A one-dimensional mixture of three Bose gases and one Fermi gas with contact repulsion

Spinless particles fill an infinite line, with ħ = 1, total density 1 and pair potentials λc δ(x − x′). We bound the ground-state energy per particle, E, at λ = 0.05, 0.2, 1 and 2.

Species | Density | Mass | c with A | c with B | c with C | c with D
A (boson) | 0.5 | 1 | 4 | 2 | 3 | 0
B (boson) | 0.1 | 0.5 | 2 | 2 | 1 | 1
C (boson) | 0.2 | 2 | 3 | 1 | 8 | 2
D (fermion) | 0.2 | 1.25 | 0 | 1 | 2 | –

Bounds on E and e(γ) are rounded outwards (lower ones down, upper ones up). Gaps come from the printed numbers.

A Lieb–Liniger gas of density n, inverse mass μ and coupling g has the energy density μn³e(γ)/2, with γ = g/(μn). Here e rises from γ at weak coupling to π²/3, and is enclosed from its integral equation, at the unrounded γ. The lowest state of any symmetry is bosonic, so this is a lower bound for any set of species that share μ and g. Split H into such pieces, where the μ's of those that hold a species add to at most its 1/mass, and the g's of those that hold a pair to at most its λc. The pieces' energies add to a lower bound. Like fermions never meet, so their coupling counts as ∞.

λ | Piece | n | μ | g | γ | e(γ) ≥ | Energy
0.05 | ABC | 0.8 | 0.15 | 0.05 | 0.417 | 0.3136 | 0.01204
0.05 | AB | 0.6 | 0.59 | 0.05 | 0.141 | 0.1200 | 0.00765
0.05 | AC | 0.7 | 0.259 | 0.1 | 0.552 | 0.3972 | 0.01764
0.05 | CD | 0.4 | 0.067 | 0.1 | 3.73 | 1.527 | 0.00327
0.05 | C | 0.2 | 0.024 | 0.15 | 31.3 | 2.907 | 0.00028
0.05 | D | 0.2 | 0.733 | ∞ | ∞ | 3.289 | 0.00964
So E ≥ 0.0505. Unused coupling: BD 0.05.
0.2 | ABC | 0.8 | 0.16 | 0.2 | 1.56 | 0.8874 | 0.03635
0.2 | AB | 0.6 | 0.55 | 0.2 | 0.606 | 0.4293 | 0.02550
0.2 | AC | 0.7 | 0.282 | 0.4 | 2.03 | 1.059 | 0.05122
0.2 | CD | 0.4 | 0.055 | 0.4 | 18.2 | 2.676 | 0.00471
0.2 | C | 0.2 | 0.003 | 0.6 | 1000 | 3.276 | 0.00004
0.2 | D | 0.2 | 0.745 | ∞ | ∞ | 3.289 | 0.00980
So E ≥ 0.1276. Unused coupling: BD 0.2.
1 | ABC | 0.8 | 0.21 | 1 | 5.95 | 1.912 | 0.1028
1 | AB | 0.6 | 0.5 | 1 | 3.33 | 1.435 | 0.0775
1 | AC | 0.7 | 0.29 | 2 | 9.85 | 2.300 | 0.1144
1 | D | 0.2 | 0.8 | ∞ | ∞ | 3.289 | 0.0105
So E ≥ 0.305. Unused coupling: BD 1, CC 5, CD 2.
2 | ABC | 0.8 | 0.25 | 2 | 10.0 | 2.310 | 0.1478
2 | AB | 0.6 | 0.5 | 2 | 6.67 | 2.003 | 0.1082
2 | AC | 0.7 | 0.245 | 4 | 23.3 | 2.794 | 0.1174
2 | C | 0.2 | 0.005 | 10 | 10000 | 3.288 | 0.0001
2 | D | 0.2 | 0.8 | ∞ | ∞ | 3.289 | 0.0105
So E ≥ 0.384. Unused coupling: BD 2, CD 4.

From above, a group of species shares one Lieb–Liniger wavefunction, with μ averaged over its particles and g over its pairs. Groups that overlap are independent, and add the mean field λc n n′ for each two of their species. Separate domains divide the line; n is then the density inside one, and its energy is weighted by its share.

λ | Group | Domain (share) | n | μ | g | γ | e(γ) ≤ | Energy
0.05 | A | 1 (1) | 0.5 | 1 | 0.2 | 0.400 | 0.30292 | 0.01893
0.05 | B | 1 (1) | 0.1 | 2 | 0.1 | 0.500 | 0.36600 | 0.00037
0.05 | C | 1 (1) | 0.2 | 0.5 | 0.4 | 4.00 | 1.5845 | 0.00317
0.05 | D | 1 (1) | 0.2 | 0.8 | ∞ | ∞ | 3.2899 | 0.01053
Mean field adds 0.02600, so E ≤ 0.0590.
0.2 | A | 1 (0.69) | 50/69 | 1 | 0.8 | 1.10 | 0.6892 | 0.09047
0.2 | D | 1 (0.69) | 20/69 | 0.8 | ∞ | ∞ | 3.290 | 0.02211
0.2 | B | 2 (0.31) | 10/31 | 2 | 0.4 | 0.620 | 0.4375 | 0.00455
0.2 | C | 2 (0.31) | 20/31 | 0.5 | 1.6 | 4.96 | 1.763 | 0.03669
Mean field adds 0.01290, so E ≤ 0.1668.
1 | A | 1 (0.69) | 50/69 | 1 | 4 | 5.52 | 1.851 | 0.2430
1 | D | 1 (0.69) | 20/69 | 0.8 | ∞ | ∞ | 3.290 | 0.0221
1 | B | 2 (0.31) | 10/31 | 2 | 2 | 3.10 | 1.379 | 0.0143
1 | C | 2 (0.31) | 20/31 | 0.5 | 8 | 24.8 | 2.821 | 0.0587
Mean field adds 0.0645, so E ≤ 0.403.
2 | A | 1 (0.68) | 25/34 | 1 | 8 | 10.9 | 2.370 | 0.3203
2 | D | 1 (0.68) | 5/17 | 0.8 | ∞ | ∞ | 3.290 | 0.0228
2 | B | 2 (0.32) | 5/16 | 2 | 4 | 6.40 | 1.972 | 0.0193
2 | C | 2 (0.32) | 0.625 | 0.5 | 16 | 51.2 | 3.048 | 0.0595
Mean field adds 0.1250, so E ≤ 0.547.

Method | λ = 0.05 | λ = 0.2 | λ = 1 | λ = 2
E ≥, pieces of one species (0.03 s per λ) | 0.0329 | 0.0731 | 0.153 | 0.182
E ≥, pieces of up to two species (0.07 s) | 0.0479 | 0.1200 | 0.286 | 0.361
E ≥, pieces of up to three species (0.1 s) | 0.0505 | 0.1276 | 0.305 | 0.384
E ≥, pieces of up to four species (0.1 s) | 0.0505 | 0.1276 | 0.305 | 0.384
E ≤, all independent | 0.0590 | 0.1772 | 0.674 | 1.223
E ≤, one group | 1.5792 | 1.5792 | 1.580 | 1.580
E ≤, all apart | 0.1587 | 0.3653 | 0.817 | 1.035
E ≤, best grouping | 0.0590 | 0.1668 | 0.403 | 0.547
best gap/upper bound | 14% | 24% | 24% | 30%